Ground-state bootstrap of a pair of quartic oscillators

On the whole of ℝ², with ħ = 1, H = 0.5p_x² + 0.25p_y² + V and
  V = 0.1(x⁴ + y⁴) + 0.5(x − y)² + x.
Bound the ground energy E₀ on both sides.

Bounds, including derived ones, are rounded outwards (lower ones down, upper ones up). Widths and growth factors come from the printed numbers, and keep two significant digits.

Expanded, V = 0.1x⁴ + 0.1y⁴ + 0.5x² − xy + 0.5y² + x. The partial derivatives of V are
  V_x = 0.4x³ + x − y + 1
  V_y = 0.4y³ − x + y
Stationarity, ⟨[H, O]⟩ = 0, gives
  O = xp_x: ⟨p_x²⟩ = 0.4⟨x⁴⟩ + ⟨x²⟩ − ⟨xy⟩ + ⟨x⟩
  O = yp_y: ⟨p_y²⟩ = 0.8⟨y⁴⟩ − 2⟨xy⟩ + 2⟨y²⟩
  O = p_x: 0.4⟨x³⟩ + ⟨x⟩ − ⟨y⟩ + 1 = 0
  O = p_y: 0.4⟨y³⟩ − ⟨x⟩ + ⟨y⟩ = 0
So E₀ = ⟨ε⟩, with ε = 0.3x⁴ + 0.3y⁴ + x² − 2xy + y² + 1.5x.

Every state has ⟨O†O⟩ ≥ 0, and the ground state also has ⟨O†[H, O]⟩ ≥ 0, as O cannot lower its energy. For O = ∂_x + W, with a polynomial W, these are ⟨P⟩ ≥ 0 and ⟨N⟩ ≥ 0, where
  P = xV_x + W² − W_x, N = ½V_xx − 2WV_x + 0.5W_x² + 0.25W_y², and likewise in the other variables, with their own ⟨p²⟩ from above as the first term of P.

From below:
  O = ∂_x + 0.88 + 0.93x − 0.51y − 0.27x² − 0.05y²: P₁ = 0.4729x⁴ + 0.027x²y² + 0.0025y⁴ − 0.5022x³ + 0.2754x²y − 0.093xy² + 0.051y³ + 1.3897x² − 1.9486xy + 0.1721y² + 3.1768x − 0.8976y − 0.1556
  O = ∂_y + 0.49 − 0.71x + 1.3y − 0.15x² − 0.31y²: P₂ = 0.0225x⁴ + 0.093x²y² + 0.8961y⁴ + 0.213x³ − 0.39x²y + 0.4402xy² − 0.806y³ + 0.3571x² − 3.846xy + 3.3862y² − 0.6958x + 1.894y − 1.0599
  ε − 0.503P₁ − 0.247P₂ − 0.009V_x − 0.009V_y = 0.0565738x⁴ − 0.036552x²y² + 0.0774058y⁴ + 0.1963956x³ − 0.0421962x²y − 0.0619504xy² + 0.169829y³ + 0.2127772x² − 0.0698922xy + 0.0770423y² + 0.0739322x − 0.0163252y + 0.3310621
This equals 0.32 + vᵀGv, where the positive pivots of G's Gaussian elimination show that it is a sum of squares:
  v = (y², x², y, x, 1), G = [0.0774058, −0.018276, 0.0849145, −0.0309752, −0.009; −0.018276, 0.0565738, −0.0210981, 0.0981978, 0.02; 0.0849145, −0.0210981, 0.0950423, −0.0349461, −0.0081626; −0.0309752, 0.0981978, −0.0349461, 0.1727772, 0.0369661; −0.009, 0.02, −0.0081626, 0.0369661, 0.0110621], pivots ≈ 0.077, 0.052, 0.0019, 0.0019, 7.0×10⁻⁴
Hence E₀ ≥ 0.32.

From above:
  O = ∂_x + 1.63x − 0.002y: N₃ = −1.304x⁴ + 0.0016x³y − 2.66x² + 3.264xy − 0.004y² − 3.26x + 0.004y + 1.828451
  O = ∂_y − 0.002x + 2.08y: N₄ = 0.0016xy³ − 1.664y⁴ − 0.004x² + 4.164xy − 3.56y² + 1.581602
  −ε − 0.35N₃ − 0.25N₄ + 0.64V_x + 0.36V_y = 0.1564x⁴ − 0.00056x³y − 0.0004xy³ + 0.116y⁴ + 0.256x³ + 0.144y³ − 0.068x² − 0.1834xy − 0.1086y² − 0.079x − 0.2814y − 0.39535835
This equals −0.68 + vᵀGv:
  v = (y², xy, x², y, x, 1), G = [0.116, −0.0002, −0.0198, 0.072, −0.0389, −0.114; −0.0002, 0.0396, −0.00028, 0.0389, −0.0114, −0.0416; −0.0198, −0.00028, 0.1564, 0.0114, 0.128, −0.109; 0.072, 0.0389, 0.0114, 0.1194, −0.0501, −0.1407; −0.0389, −0.0114, 0.128, −0.0501, 0.15, −0.0395; −0.114, −0.0416, −0.109, −0.1407, −0.0395, 0.28464165], pivots ≈ 0.12, 0.040, 0.15, 0.032, 0.0026, 0.014
Hence E₀ ≤ 0.68.

Give weight 1 to x and y and weight 2 to each momentum. Both conditions, for all O up to a total weight, and stationarity, for products of two such O, form a semidefinite program in the moments. Its least and greatest ⟨H⟩ bound E₀, and its duals are checked exactly. The width between the bounds is relative to the zero-point energy, E₀ − min V ≈ 1.24.

constraints | free moments | lower | upper | width | seconds
⟨V⟩ with position moments only | 14 | −0.8821 | none | — | 0.02
weight 2, without ⟨O†[H, O]⟩ ≥ 0 | 11 | 0.322 | none | — | 0.03
weight 2 (8 operators) | 17 | 0.322 | 0.51 | 0.15 | 0.04
weight 3 (16 operators) | 35 | 0.35617 | 0.3587 | 0.0020 | 0.1
weight 4 (30 operators) | 52 | 0.3571212 | 0.357146 | 2.0×10⁻⁵ | 0.5
weight 5 (50 operators) | 85 | 0.35712485 | 0.35712487 | 1.6×10⁻⁸ | 4

Trial states give E₀ ≤ 0.398 (Hartree product) and E₀ ≤ 0.35712486 (44 oscillator states a variable). The bootstrap's upper bound passes the first at weight 3.

With constraints left out at weight 3, each bound's distance from the opposite end of the best interval, [0.35712485, 0.35712486], grows by the factor in brackets:

restriction | lower | upper
momenta appear in no product | 0.3542 (×3.1) | 0.433 (×48)
⟨O†O⟩ only without momenta | −0.03 (×410) | 0.383 (×16)
⟨O†[H, O]⟩ ≥ 0 only to weight 2, stationarity kept | 0.322 (×37) | 0.51 (×97)
no O of weight 3 acts on x | 0.338 (×20) | 0.417 (×38)
no O of weight 3 acts on y | 0.341 (×17) | 0.400 (×27)

The same constraints bound other means. The further columns are uncertified.

mean of | certified at weight 3 | a loose optimum at weight 2, without ⟨O†[H, O]⟩ ≥ 0 | Hartree product state
x | [−0.9204, −0.9175] | −0.89 | −0.94
y | [−0.6148, −0.6116] | −0.58 | −0.64
x² | [1.2083, 1.2131] | 1.17 | 1.22
y² | [0.6821, 0.6866] | 0.67 | 0.68
xy | [0.6526, 0.6571] | 0.62 | 0.60
x⁴ | [2.785, 2.801] | 2.59 | 2.76
p_x² | [0.7527, 0.7555] | 0.71 | 0.77

The covariance of x and y is in [0.0867, 0.0960], so they are correlated. The variance of y is at least 0.304, so the dipole sum rule makes its polarizability at least 8 × 0.304² ≥ 0.739. The harmonic approximation min V + ½Σω, with min V ≈ −0.8821 and ω ≈ 0.863, 1.731, gives 0.4149, which is provably too high.